Temple's bound with a proved gap for a 16-site piece of the square lattice in the Hubbard model

The sites, with one orbital each, lie on a square grid:

 1   2   3   4
 5       6   7   8
 9  10  11      12
    13  14  15  16

The 19 nearest-neighbour bonds are 1–2–3–4, 6–7–8, 9–10–11, 13–14–15–16, 1–5, 3–6, 4–7, 5–9, 6–11, 8–12, 10–13, 11–14 and 12–16. The Hamiltonian is H = −t Σ hᵢⱼ + U Σ nᵢ↑nᵢ↓, where hᵢⱼ = Σσ (c†ᵢσ cⱼσ + h.c.) hops along a bond. Here t = 1 and U = 2, so energies are in units of t.

With four electrons and total spin 0, this finite lattice model has 5,440 multiplets, with energies E₀ ≤ E₁ ≤ …. We bound E₀ from both sides, using only products of the Hamiltonian with vectors.

Bounds are rounded outwards: lower ones (including Temple's ρ) down, and upper ones (the mean energies) up. Differences and percentages come from the printed numbers.

Temple's inequality says that a state with mean energy m and variance σ² gives E₀ ≥ m − σ²/(ρ − m), provided that m < ρ ≤ E₁. It follows from ⟨(H − E₀)(H − ρ)⟩ ≥ 0. A Ritz value for E₁ is an upper bound, so it can't serve as ρ. But the repulsion is positive, so no level Eⱼ falls as U grows, and at U = 0 all are known. The one-electron levels are ±2.5698, ±2.1301, ±1.8019, ±1.5445, ±1.2470, ±0.4944, ±0.4785 and ±0.4450. Listing their occupations from the lowest up, the free singlets begin:

level | occupations | energy
E₀ | 22 | −9.3998
E₁ | 211 | −9.0716
E₂ | 2101 | −8.8142
E₃ | 202 | −8.7434
E₄ | 121 | −8.6319
E₅ | 21001 | −8.5167

The free E₁ gives ρ = −9.072, but at U = 2 the best trial state has m = −8.869360, which is above it. So start from E₃ ≥ −8.744 and raise U in steps, with the start and the steps planned from the numerical low spectrum up to the final U. Eⱼ ≥ x means that at most j levels lie below x, so finding i of them in a window under x leaves at most j − i below the window, there and at all larger U. Residuals verify each value to 10⁻⁴ (0.04 s in all, without the planning).

U | known | eigenvalues found below that | conclusion
0.25 | E₃ ≥ −8.744 | −8.7516 | E₂ ≥ −8.752
1.5 | E₂ ≥ −8.752 | −8.7601 | E₁ ≥ −8.761

So ρ = −8.761 is valid at U = 2, whereas such a chain from E₂ is estimated to end near −8.82. The trial states are Lanczos vectors grown from the free ground singlet, which has Σ⟨nᵢ↑nᵢ↓⟩ = 4×0.0002 + 4×0.0043 + 4×0.0513 + 2×0.0296 + 2×0.0460 = 0.3744, and so m ≈ −9.3998 + 2×0.3744. The tridiagonal matrix begins with −8.65, −1.66, −1.65, 2.86, 0.75 on its diagonal and 1.09, 2.75, 4.34, 5.99 beside it. Lehmann's bound is Temple's for the vector of the same Krylov space that makes it highest. Widths are shares of the 0.219 that m gains in all.

Lanczos steps | m ≥ E₀ | σ² | ρ − m | Temple | width | Lehmann | width
0 | −8.650 | 1.19 | −0.111 | no bound | – | no bound | –
1 | −8.8177 | 0.173 | 0.0567 | −11.9 | 1407% | −11.58 | 1261%
2 | −8.845 | 0.0843 | 0.084 | −9.85 | 459% | −9.52 | 308%
3 | −8.855 | 0.0398 | 0.094 | −9.28 | 194% | −9.11 | 116%
4 | −8.8625 | 0.0243 | 0.1015 | −9.11 | 113% | −8.98 | 54%
6 | −8.8677 | 0.00537 | 0.1067 | −8.919 | 23% | −8.894 | 12%
8 | −8.8689 | 0.00120 | 0.1079 | −8.881 | 5.5% | −8.8746 | 2.6%
10 | −8.8692 | 0.000368 | 0.1082 | −8.8727 | 1.6% | −8.8708 | 0.73%
12 | −8.86930 | 0.00010 | 0.10830 | −8.87023 | 0.42% | −8.86972 | 0.19%
15 | −8.869349 | 0.0000393 | 0.108349 | −8.86972 | 0.17% | −8.86947 | 0.055%
20 | −8.869360 | 0.00000031 | 0.108360 | −8.869363 | 0.0014% | −8.869362 | 0.00091%

Taking E₀ ≈ −8.869360, after four steps the upper bound is off by 0.0069 and Temple's by 0.24. The inequality allows the admixed states to sit at ρ, 0.108 above E₀, while their typical excitation energy σ²/(m − E₀) is 0.0243/0.0069 ≈ 3.5. The numerical E₁ ≈ −8.689 in place of ρ would narrow Temple's last bracket by a factor of 1.66. Temple's last bound is −8.869363, and Lehmann's best gives −8.869362 ≤ E₀ ≤ −8.869360. This singlet is nondegenerate, with the next at least 0.108360 higher.